Ising model on the body-centred tetragonal lattice, with J₁, J₂, J₄, J₅, J₆ and h

The infinite body-centred tetragonal lattice consists of the integer points (x, y, z) with all three coordinates even or all odd, with metric R² = x² + y² + 3z². Each site has a spin σ = ±1, and H = Σ J σᵢσⱼ − Σ h σᵢ, counting each pair once, with couplings labelled by symmetry class.

class | R² | example | pairs per site
1 | 4 | (0,0,0) to (2,0,0) | 2
2 | 5 | (0,0,0) to (1,1,1) | 4
4 | 12 | (0,0,0) to (0,0,2) | 1
5 | 13 | (0,0,0) to (3,1,1) | 8
6 | 16 | (0,0,0) to (2,0,2), Δz = ±2 | 4

Bound the ground-state energy per site, E₀, for (J₁, J₂, J₄, J₅, J₆, h) = (−5, 2, 2, 1, 2, 6), (−12, 10, −4, −5, −2, 4), (3, 1, 1, 1, −1, 6), (5, 3, 1, 1, 1, 37), (8, 2, 2, 2, 1, 86) and (−6, 2, −4, −1, 3, 1).

With spatial averages M = ⟨σ⟩ and C = ⟨σᵢσⱼ⟩, the energy per site is E = 2J₁C₁ + 4J₂C₂ + J₄C₄ + 8J₅C₅ + 4J₆C₆ − hM. An inequality that holds in every state of a small cluster can be averaged over all the cluster's symmetry images. That makes it a linear constraint on these moments in any configuration, periodic or not. Below, a, b, c, … are the values on a cluster's sites, in order, and brackets give the classes of their pairs. Each step adds a constraint that the last optimum violates, and minimizes E again. The steps were picked from a wider search, with the final certificate known.

For (−5, 2, 2, 1, 2, 6), E = −6M − 10C₁ + 8C₂ + 2C₄ + 8C₅ + 8C₆. Term by term, E ≥ −42 at the moments (M, C₁, C₂, C₄, C₅, C₆) = (1, 1, −1, −1, −1, −1).
On the pair a (0,0,0), b (2,0,2) [in class 6], L₁ = ⟨(1−a)(1−b)⟩ = 1 − 2M + C₆ ≥ 0. It was −2 at the last optimum; now linear programming gives E ≥ −36 at (0, 1, −1, −1, −1, −1).
On the triangle a (0,0,0), b (3,1,1), c (0,2,2) [ab, bc in class 5; ac in 6], ⟨(a+b+c)²⟩ = 3 + 4C₅ + 2C₆ ≥ 1, as the sum is odd, so L₂ = 1 + 2C₅ + C₆ ≥ 0. It was −2; now E ≥ −28 at (0, 1, −1, −1, 0, −1).
On (−2,0,0), (0,0,0), (1,1,1) [ab in 1; bc in 2; ac in 5], (b+c−a)² ≥ 1 gives L₃ = 1 − C₁ + C₂ − C₅ ≥ 0. It was −1; now E ≥ −26 at (1, 1, −1, −1, −1, 1).
On (0,0,0), (0,0,2) [in class 4], L₄ = ⟨(1−a)(1−b)⟩ = 1 − 2M + C₄ ≥ 0. It was −2; now E ≥ −22 at (1, 1, −1, 1, −1, 1).
On (0,0,0), (1,1,1) [in class 2], L₅ = ⟨(1−a)(1−b)⟩ = 1 − 2M + C₂ ≥ 0. It was −2; now E ≥ −62/3 at (1/3, 1, −1/3, −1/3, −1/3, −1/3).
The certificate is E + 62/3 = (1/3)L₁ + (23/3)L₂ + (22/3)L₃ + 2L₄ + (2/3)L₅ + (8/3)(1 − C₁), in which no term is negative. From above, a search of periodic cells suggests σ = −1 only where z ≡ 0 mod 3 (3-site cell). Per cell 0 of 6, 8 of 12, 2 of 3, 16 of 24 and 8 of 12 pairs are antiparallel, which matches the optimum, so E₀ = −62/3.
Relative to the ordering energy (a uniformly random configuration’s energy minus this one’s), 62/3, the gap went 103%, 74%, 35%, 26%, 6.5%, 0, and dropping one constraint reopens it to 1.6% (L₁), 74% (L₂), 35% (L₃), 6.5% (L₄) or 6.5% (L₅). For general couplings the multipliers are (16J₆ + h − 8J₂ − 2J₄ − 16J₅)/6 on L₁, (8J₂ + 2J₄ + 16J₅ + 8J₆ − h)/6 on L₂, (8J₂ + 2J₄ − 8J₅ + 8J₆ − h)/3 on L₃, J₄ on L₄, (4J₂ − 2J₄ + 8J₅ − 8J₆ + h)/3 on L₅ and (8J₅ + h − 6J₁ − 8J₂ − 2J₄ − 8J₆)/3 on (1 − C₁). Varying h alone, the proof holds for 4 ≤ h ≤ 28. Below 4 the structure is beaten by σ = −1 only where z ≡ 0, 1 mod 4 (4-site cell), with moments (0, 1, 0, −1, 0, −1).

For (−12, 10, −4, −5, −2, 4), E = −4M − 24C₁ + 40C₂ − 4C₄ − 40C₅ − 8C₆. With L₁ to L₅, E ≥ −68 at (0, −1, −1, 1, 1, 1).
On (−2,0,0), (1,1,1), (0,0,2) [bc in 2; ab in 5; ac in 6], (b+c−a)² ≥ 1 gives L₆ = 1 + C₂ − C₅ − C₆ ≥ 0. It was −2; now E ≥ −52 at (0, −1, −1, 1, 1, −1).
On the sites of L₂, (a−b+c)² ≥ 1 gives L₇ = 1 − 2C₅ + C₆ ≥ 0. It was −2; now E ≥ −140/3 at (0, −1/3, −1, 1, 1/3, −1/3).
On (0,0,0), (1,1,1), (2,0,2) [ab, bc in 2; ac in 6], (a+b+c)² ≥ 1 gives L₈ = 1 + 2C₂ + C₆ ≥ 0. It was −4/3; now E ≥ −45 at (1/4, 0, −1/2, 1, 1/2, 0).
On the tetrahedron a (0,0,0), b (2,0,0), c (1,−1,1), d (1,1,1) [ab, cd in 1; ac, ad, bc, bd in 2], ⟨(a+b+c+d−1)²⟩ = 5 − 8M + 4C₁ + 8C₂ ≥ 1, so L₉ = 1 − 2M + C₁ + 2C₂ ≥ 0. It was −1/2; now E ≥ −44 at (2/5, 1/5, −1/5, 1, 3/5, 1/5).
The certificate is E + 44 = 26L₃ + 10L₆ + 2L₇ + 2L₉ + 4(1 − C₄). Take σ = −1 only where 3x − y ≡ 0, 2 mod 8 (4-site cell). Per cell 4 of 8, 12 of 16, 0 of 4, 8 of 32 and 8 of 16 pairs are antiparallel, and the moments are (0, 0, −1/2, 1, 1/2, 0), so E₀ = −44.
Relative to the ordering energy, 44, the gap went 55%, 18%, 6.1%, 2.3%, 0, and dropping one constraint reopens it to 57% (L₃), 45% (L₆), 6.1% (L₇) or 2.3% (L₉). The simpler choice of σ = +1 everywhere has moments (1, 1, 1, 1, 1, 1), so the certificate's nonzero term is L₉ = 2, and it lies 2·2 = 4 above the lower bound.

For (3, 1, 1, 1, −1, 6), E = −6M + 6C₁ + 4C₂ + C₄ + 8C₅ − 4C₆. With L₁ to L₉, E ≥ −19 at (1, −1, 1, 1, −1, 1).
On (0,0,0), (3,1,1) [in class 5], L₁₀ = ⟨(1−a)(1−b)⟩ = 1 − 2M + C₅ ≥ 0. It was −2, but (0, −1, 0, −1, −1, 1) still reaches −19.
On (0,0,0), (0,2,0), (3,1,1) [ab in 1; ac, bc in 5], (a+b+c)² ≥ 1 gives L₁₁ = 1 + C₁ + 2C₅ ≥ 0. It was −2; now E ≥ −11 at (1/2, −1, 1/2, 0, 0, 1).
The certificate is E + 11 = L₄ + 2L₉ + 4L₁₁ + 4(1 − C₆). Take σ = −1 only where x + y + z ≡ 0, 1 mod 4 (4-site cell). Per cell 8 of 8, 8 of 16, 4 of 4, 16 of 32 and 0 of 16 pairs are antiparallel, and the moments are (0, −1, 0, −1, 0, 1), so E₀ = −11.
Relative to the ordering energy, 11, the gap went 73%, 73%, 0, and dropping one constraint reopens it to 9.1% (L₄), 18% (L₉) or 73% (L₁₁). The simpler choice of σ = −1 only where x ≡ 0 mod 2 (2-site cell) has moments (0, 1, −1, 1, −1, 1), so the certificate's nonzero term is L₄ = 2, and it lies 2 above the lower bound.

For (5, 3, 1, 1, 1, 37), E = −37M + 10C₁ + 12C₂ + C₄ + 8C₅ + 4C₆. With L₁ to L₁₁, E ≥ −45/2 at (1/2, −1, 1/2, 0, 0, 0).
On (0,0,0), (2,0,0) [in class 1], L₁₂ = ⟨(1−a)(1−b)⟩ = 1 − 2M + C₁ ≥ 0. It was −1; now E ≥ −20 at (1/3, −1/3, 0, −1/3, −1/3, −1/3).
On a (0,0,0), b (2,0,0), c (3,−1,1), d (3,1,1), e (0,0,2) [ab, cd in 1; bc, bd in 2; ae in 4; ac, ad, ce, de in 5; be in 6], ⟨(a+b+c+d+e−2)²⟩ = 9 − 20M + 4C₁ + 4C₂ + 2C₄ + 8C₅ + 2C₆ ≥ 1, so L₁₃ = 4 − 10M + 2C₁ + 2C₂ + C₄ + 4C₅ + C₆ ≥ 0. It was −2; now E ≥ −35/2 at (1/2, 0, 0, 1, 0, 0).
The certificate is E + 35/2 = (9/4)L₁ + (17/4)L₉ + L₁₀ + (9/4)L₁₂ + (7/4)L₁₃ + (3/4)(1 − C₄). Take σ = −1 only at (0,0,0), with periods (2,2,0), (2,−2,0), (0,0,2) (4-site cell). Per cell 4 of 8, 8 of 16, 0 of 4, 16 of 32 and 8 of 16 pairs are antiparallel, which matches the optimum, so E₀ = −35/2.
Relative to the ordering energy, 35/2, the gap went 29%, 14%, 0, and dropping one constraint reopens it to 7.6% (L₁), 17% (L₉), 26% (L₁₂) or 14% (L₁₃). Dropping just L₁₀ costs nothing. For general couplings the multipliers are (8J₆ + h − 4J₁ − 16J₅)/4 on L₁, (8J₂ + h − 4J₁ − 16J₅ − 8J₆)/4 on L₉, h − 4J₁ − 8J₅ − 8J₆ on L₁₀, (4J₁ − 8J₂ − 16J₅ − 8J₆ + h)/4 on L₁₂, (4J₁ + 16J₅ + 8J₆ − h)/4 on L₁₃ and (4J₁ − 4J₄ + 16J₅ + 8J₆ − h)/4 on (1 − C₄). Varying h alone, the proof holds for 36 ≤ h ≤ 40.

For (8, 2, 2, 2, 1, 86), E = −86M + 16C₁ + 8C₂ + 2C₄ + 16C₅ + 4C₆. With L₁ to L₁₃, E ≥ −212/5 at (3/5, 1/5, 1/5, 1/5, 1/5, 1/5).
On the octahedron a (0,0,0), b (2,0,0), c (1,−1,1), d (1,1,1), e (0,0,2), f (2,0,2) [ab, cd, ef in 1; ac, ad, bc, bd, ce, cf, de, df in 2; ae, bf in 4; af, be in 6], ⟨(a+b+c+d+e+f−3)²⟩ = 15 − 36M + 6C₁ + 16C₂ + 4C₄ + 4C₆ ≥ 1, so L₁₄ = 7 − 18M + 3C₁ + 8C₂ + 2C₄ + 2C₆ ≥ 0. It was −4/5; now E ≥ −42 at (2/3, 1/3, 1/3, 1/3, 1/3, 1/3).
The certificate is E + 42 = 3L₁ + L₄ + 4L₅ + 16L₁₀ + (29/2)L₁₂ + (1/2)L₁₄. Take σ = −1 only where 3x + 3y + 2z ≡ 0 mod 12 (6-site cell). Per cell 4 of 12, 8 of 24, 2 of 6, 16 of 48 and 8 of 24 pairs are antiparallel, which matches the optimum, so E₀ = −42.
Relative to the ordering energy, 42, the gap went 0.95%, 0, and dropping one constraint reopens it to 3.6% (L₁), 4.8% (L₄), 2.7% (L₅), 33% (L₁₀), 57% (L₁₂) or 0.95% (L₁₄). As C₁ = 1/3 − (1/3)L₁ − (1/3)L₄ − (4/3)L₅ + (1/2)L₁₂ + (1/6)L₁₄, any configuration within ε of E₀ has 1/3 − (1/3)ε ≤ C₁ ≤ 1/3 + (1/3)ε.

For (−6, 2, −4, −1, 3, 1), E = −M − 12C₁ + 8C₂ − 4C₄ − 8C₅ + 12C₆. With L₁ to L₁₄, E ≥ −28 at (0, 1, 0, 1, 0, −1).
On (0,0,0), (2,0,0), (0,0,2) [ab in 1; ac in 4; bc in 6], (b+c−a)² ≥ 1 gives L₁₅ = 1 − C₁ − C₄ + C₆ ≥ 0. It was −2; now E ≥ −20 at (0, 1, 0, −1, 0, −1).
The certificate is E + 20 = (1/2)L₁ + 8L₃ + 4L₁₅ + (15/2)(1 + C₆). Take σ = −1 only where z ≡ 0, 1 mod 4 (4-site cell). Per cell 0 of 8, 8 of 16, 4 of 4, 16 of 32 and 16 of 16 pairs are antiparallel, which matches the optimum, so E₀ = −20.
Relative to the ordering energy, 20, the gap went 40%, 0, and dropping one constraint reopens it to 1.7% (L₃) or 40% (L₁₅). Dropping just L₁ costs nothing. For general couplings the multipliers are h/2 on L₁, 2J₂ + 4J₅ on L₂, 4J₂ on L₃, −J₄ on L₁₅, J₄ − 2J₁ − 4J₂ on (1 − C₁) and (2J₄ + 8J₆ − 4J₂ − 8J₅ − h)/2 on (1 + C₆). Varying h alone, the proof holds for 0 ≤ h ≤ 16. Above 16 the structure is beaten by σ = +1 everywhere, with moments (1, 1, 1, 1, 1, 1).

The searches whose results were kept took 1 s.